OH⁸⁺ at a bond length of 1, 5fσ state: a lower bound for an excited state, by cutting at its nodes

An electron moves around two fixed nuclei on the z axis: A, of charge 8, at z = −0.5, and B, of charge 1, at z = 0.5. Its distances are a from A and b from B. In atomic units, without the constant Coulomb energy between A and B,
  H = −∇²/2 + V, with V = −8/a − 1/b.
Use the prolate spheroidal coordinates λ = a + b and μ = a − b, and let p = λ² − μ², so that λ ≥ 1, −1 ≤ μ ≤ 1 and V = 14μ/p − 18λ/p. The eigenfunctions with angular momentum 0 about the axis can be taken to be a function of λ times a function of μ. E is the energy of the one with one node in λ and three nodes in μ, named here by its united-atom limit. Numerically, E ≈ −1.66185 (computed). The task is to prove E ≥ −1.666 without a basis set.

On functions of λ and μ, 0.5p(H + 1.666) acts as the sum of
  L = −(λ² − 1)∂²/∂λ² − 2λ∂/∂λ + 0.833λ² − 9λ and
  M = −(1 − μ²)∂²/∂μ² + 2μ∂/∂μ + 7μ − 0.833μ².
Let F be L's eigenvalue with one node, and G be M's with three nodes. If −1.666 is replaced by a higher energy, F + G falls, because p > 0, and it vanishes at E. So the claim is that F + G ≥ 0. Numerically F ≈ −12.0908 and G ≈ 12.1286, so the two lower bounds can afford to lose 0.0378 between them.

To bound an eigenvalue with n nodes, cut the range at any n points. Vanishing there is n conditions, so by the min–max principle the eigenvalue is at least the lowest of the pieces' own lowest eigenvalues, for functions that vanish at the cuts. Nothing is lost if the cuts are at the true nodes. By Barta's inequality, a piece's lowest eigenvalue is at least the infimum of w = Lφ/φ, or Mφ/φ, for any smooth φ that is positive inside it. Take φ to be exp(−S) times a factor that vanishes at the cuts, with separate coefficients in S on each piece. Each round works on one variable, and first tries moving its cuts, if any are free to move. If there are none, or that wins back too little of the loss, it adds a term instead. The terms to try are drawn at random from a short list, with some constants sized from the computed mean of λ on its outermost piece. They are judged by the total over the pieces, since moving the cuts can share out a gain. Optimized values are only computed. The losses come from the printed numbers, as does the final percentage, which is rounded up.

A hydrogen-like 5f orbital with this energy has its radial node at r ≈ 2.19. At that distance from the axis in the midplane, λ = √(1 + 4r²), so first cut at λ = 4.5.
On 1 ≤ λ ≤ 4.5, with φ = (4.5 − λ) exp(−αλ),
  w = −α²(λ² − 1) + (2α − 9)λ + 0.833λ² − 2α(λ² − 1)/(4.5 − λ) + 2λ/(4.5 − λ).
The best choice is α ≈ −0.167, for which inf w ≈ −15.2.
On λ ≥ 4.5, with φ = (λ − 4.5) exp(−αλ),
  w = −α²(λ² − 1) + (2α − 9)λ + 0.833λ² + 2α(λ² − 1)/(λ − 4.5) − 2λ/(λ − 4.5).
The best choice is α ≈ 0.505, for which inf w ≈ −13.6.

First cut μ at the nodes of the united atom's spherical harmonic, μ = −0.77, 0 and 0.77.
On −1 ≤ μ ≤ −0.77, with φ = (−0.77 − μ) exp(−αμ),
  w = −α²(1 − μ²) + (7 − 2α)μ − 0.833μ² − 2α(1 − μ²)/(−0.77 − μ) − 2μ/(−0.77 − μ).
The best choice is α ≈ 1.75, for which inf w ≈ 4.3.
On −0.77 ≤ μ ≤ 0, with φ = −μ(0.77 + μ) exp(−αμ),
  w = −α²(1 − μ²) + (7 − 2α)μ − 0.833μ² + (−2 + 1.54μ + 6μ²)/(μ(0.77 + μ)) − 2α(1 − μ²)(−0.77 − 2μ)/(μ(0.77 + μ)).
The best choice is α ≈ 1.05, for which inf w ≈ 8.5.
On 0 ≤ μ ≤ 0.77, with φ = μ(0.77 − μ) exp(−αμ),
  w = −α²(1 − μ²) + (7 − 2α)μ − 0.833μ² − (−2 − 1.54μ + 6μ²)/(μ(0.77 − μ)) + 2α(1 − μ²)(0.77 − 2μ)/(μ(0.77 − μ)).
The best choice is α ≈ −0.593, for which inf w ≈ 14.2.
On 0.77 ≤ μ ≤ 1, with φ = (μ − 0.77) exp(−αμ),
  w = −α²(1 − μ²) + (7 − 2α)μ − 0.833μ² + 2α(1 − μ²)/(μ − 0.77) + 2μ/(μ − 0.77).
The best choice is α ≈ −1.40, for which inf w ≈ 17.4.

Round 1. The bounds lose 3.1 on F and 7.8 on G, so work on G. The lowest piece is −1 ≤ μ ≤ −0.77. A piece's level rises as it shrinks, so adjust the cuts numerically, towards equal bounds. Rounded, the new cuts are at μ = −0.857, −0.27 and 0.59, and inf w on the pieces is 11.65, 11.61, 11.64 and 11.63.

Round 2. The bounds lose 3.1 on F and 0.52 on G, so work on F. An attempt to move the cut gains little. The piece whose bound is furthest below its own computed level is λ ≥ 4.5, where the best S is about 0.5λ, for which w is 85.4, −5.2, −13.3, −6.6 and 51.8 at λ = 4.6, 5.3, 6.7, 10.1 and 16.9. Try another term in S:
  term | inf w on each piece
  1/(10 + λ) | −13.50, −11.41
  ln(1 + λ) | −13.07, −11.10
  1/λ | −13.27, −11.29
  ln(10 + λ) | −13.60, −12.43
  λ² | −13.80, −13.63
On the unbounded piece, λ² or λ³ would send w to −∞, so neither is ever used there, and the last entry in such a row is just the old bound.
Keep ln(1 + λ), which has the highest total, so that S = αλ + β ln(1 + λ).

Round 3. The bounds lose 0.98 on F and 0.52 on G, so work on F. The lowest piece is 1 ≤ λ ≤ 4.5. A piece's level rises as it shrinks, so adjust the cut numerically, towards equal bounds. Rounded, the new cut is at λ = 4.24, and inf w on the pieces is −12.45 and −12.43.

Round 4. The bounds lose 0.36 on F and 0.52 on G, so work on G. An attempt to move the cuts gains little. The piece whose bound is furthest below its own computed level is −0.27 ≤ μ ≤ 0.59, where the best S is about −0.03μ, for which w is 43.79, 13.11, 11.65, 12.51 and 16.86 at μ = −0.23, −0.04, 0.16, 0.35 and 0.52. Try another term in S:
  term | inf w on each piece
  ln(1 + μ²) | 11.74, 11.97, 12.55, 11.74
  μ² | 11.82, 11.99, 12.36, 11.83
  ln(2 − μ) | 11.83, 12.03, 12.16, 11.81
Keep ln(1 + μ²), whose unrounded total is as high as any, so that S = αμ + β ln(1 + μ²).

Round 5. The bounds lose 0.36 on F and 0.39 on G, so work on G. The lowest piece is −1 ≤ μ ≤ −0.857. A piece's level rises as it shrinks, so adjust the cuts numerically, towards equal bounds. Rounded, the new cuts are at μ = −0.8589, −0.2746 and 0.6038, and inf w on the pieces is 12.006, 12.008, 12.009 and 12.007.

Round 6. The bounds lose 0.36 on F and 0.12 on G, so work on F. An attempt to move the cut gains little. The piece whose bound is furthest below its own computed level is 1 ≤ λ ≤ 4.24, where the best S is about 1.156λ − 4.75 ln(1 + λ), for which w is −10.94, −12.36, −12.34, −11.83 and −11.23 at λ = 1.2, 1.9, 2.6, 3.3 and 4. Try another term in S:
  term | inf w on each piece
  1/λ | −12.080, −12.151
  1/(1 + λ) | −12.139, −12.141
  ln(λ) | −12.104, −12.138
Keep 1/λ, which has the highest total, so that S = αλ + β ln(1 + λ) + γ/λ.

Round 7. The bounds lose 0.060 on F and 0.12 on G, so work on G. An attempt to move the cuts gains little. The piece whose bound is furthest below its own computed level is −0.2746 ≤ μ ≤ 0.6038, where the best S is about −0.227μ + 0.46 ln(1 + μ²), for which w is 22.69, 12.12, 12.06, 12.05 and 12.04 at μ = −0.23, −0.04, 0.16, 0.36 and 0.53. Try another term in S:
  term | inf w on each piece
  μ⁶ | 12.104, 12.065, 12.011, 12.112
  μ⁴ | 12.105, 12.082, 12.024, 12.121
  1/(2 + μ) | 12.105, 12.081, 12.041, 12.126
  μ² | 12.105, 12.083, 12.029, 12.126
  μ³ | 12.106, 12.084, 12.054, 12.124
Keep μ³, which has the highest total, so that S = αμ + β ln(1 + μ²) + γμ³.

Round 8. The bounds lose 0.060 on F and 0.075 on G, so work on G. The lowest piece is −0.2746 ≤ μ ≤ 0.6038. A piece's level rises as it shrinks, so adjust the cuts numerically, towards equal bounds. Rounded, the new cuts are at μ = −0.8588, −0.2746 and 0.6023, and inf w on the pieces is 12.091, 12.094, 12.094 and 12.095.

Round 9. The bounds lose 0.060 on F and 0.038 on G, so work on F. The lowest piece is λ ≥ 4.24. A piece's level rises as it shrinks, so adjust the cut numerically, towards equal bounds. Rounded, the new cut is at λ = 4.249, and inf w on the pieces is −12.0999 and −12.0992.

Round 10. The bounds lose 0.0091 on F and 0.038 on G, so work on G. An attempt to move the cuts gains little. The piece whose bound is furthest below its own computed level is −0.2746 ≤ μ ≤ 0.6023, where the best S is about −0.2641μ + 0.56 ln(1 + μ²) − 0.12μ³, for which w is 18.954, 12.103, 12.163, 12.096 and 13.045 at μ = −0.23, −0.04, 0.16, 0.36 and 0.53. Try another term in S:
  term | inf w on each piece
  ln(2 + μ) | 12.091, 12.094, 12.204, 12.097
  μ² | 12.091, 12.094, 12.204, 12.097
  μ⁶ | 12.091, 12.094, 12.121, 12.097
  1/(2 − μ) | 12.091, 12.094, 12.171, 12.097
  1/(2 + μ) | 12.091, 12.094, 12.205, 12.097
Keep 1/(2 + μ), which has the highest total, so that S = αμ + β ln(1 + μ²) + γμ³ + δ/(2 + μ).

Round 11. The bounds lose 0.0091 on F and 0.038 on G, so work on G. The lowest piece is −1 ≤ μ ≤ −0.8588. A piece's level rises as it shrinks, so adjust the cuts numerically, towards equal bounds. Rounded, the new cuts are at μ = −0.85904, −0.27586 and 0.60379, and inf w on the pieces is 12.1258, 12.1266, 12.1263 and 12.1261.

The bounds are now about −12.0999 and 12.1258, whose sum is safely positive. So it is enough to prove F ≥ −12.11 and G ≥ 12.11. On each piece, try subsets of the terms, and keep the fewest that leave room for rounding. Round their coefficients one at a time, optimizing the rest again. With these rounded coefficients, each piece's inequality is one for a polynomial on an interval, and is proved by Bernstein subdivision:
  1 ≤ λ ≤ 4.249: φ = (4.249 − λ) exp(−S) with S = 0.93λ − 3.14 ln(1 + λ) + 1.5/λ gives w ≥ −12.11
  λ ≥ 4.249: φ = (λ − 4.249) exp(−S) with S = 0.91263λ − 2.968 ln(1 + λ) + 1.77/λ gives w ≥ −12.11
  −1 ≤ μ ≤ −0.85904: φ = (−0.85904 − μ) exp(−S) with S = 12.02μ + 8 ln(1 + μ²) − 0.38μ³ gives w ≥ 12.11
  −0.85904 ≤ μ ≤ −0.27586: φ = (0.85904 + μ)(−0.27586 − μ) exp(−S) with S = 2.313μ + 0.6 ln(1 + μ²) − 0.07μ³ gives w ≥ 12.11
  −0.27586 ≤ μ ≤ 0.60379: φ = (0.27586 + μ)(0.60379 − μ) exp(−S) with S = 1.462μ − 0.21 ln(1 + μ²) − 0.06μ³ + 7/(2 + μ) gives w ≥ 12.11
  0.60379 ≤ μ ≤ 1: φ = (μ − 0.60379) exp(−S) with S = 0.76 ln(1 + μ²) + 11/(2 + μ) gives w ≥ 12.11
Hence F + G ≥ 0, and E ≥ −1.666, which is within 0.25% of the computed E.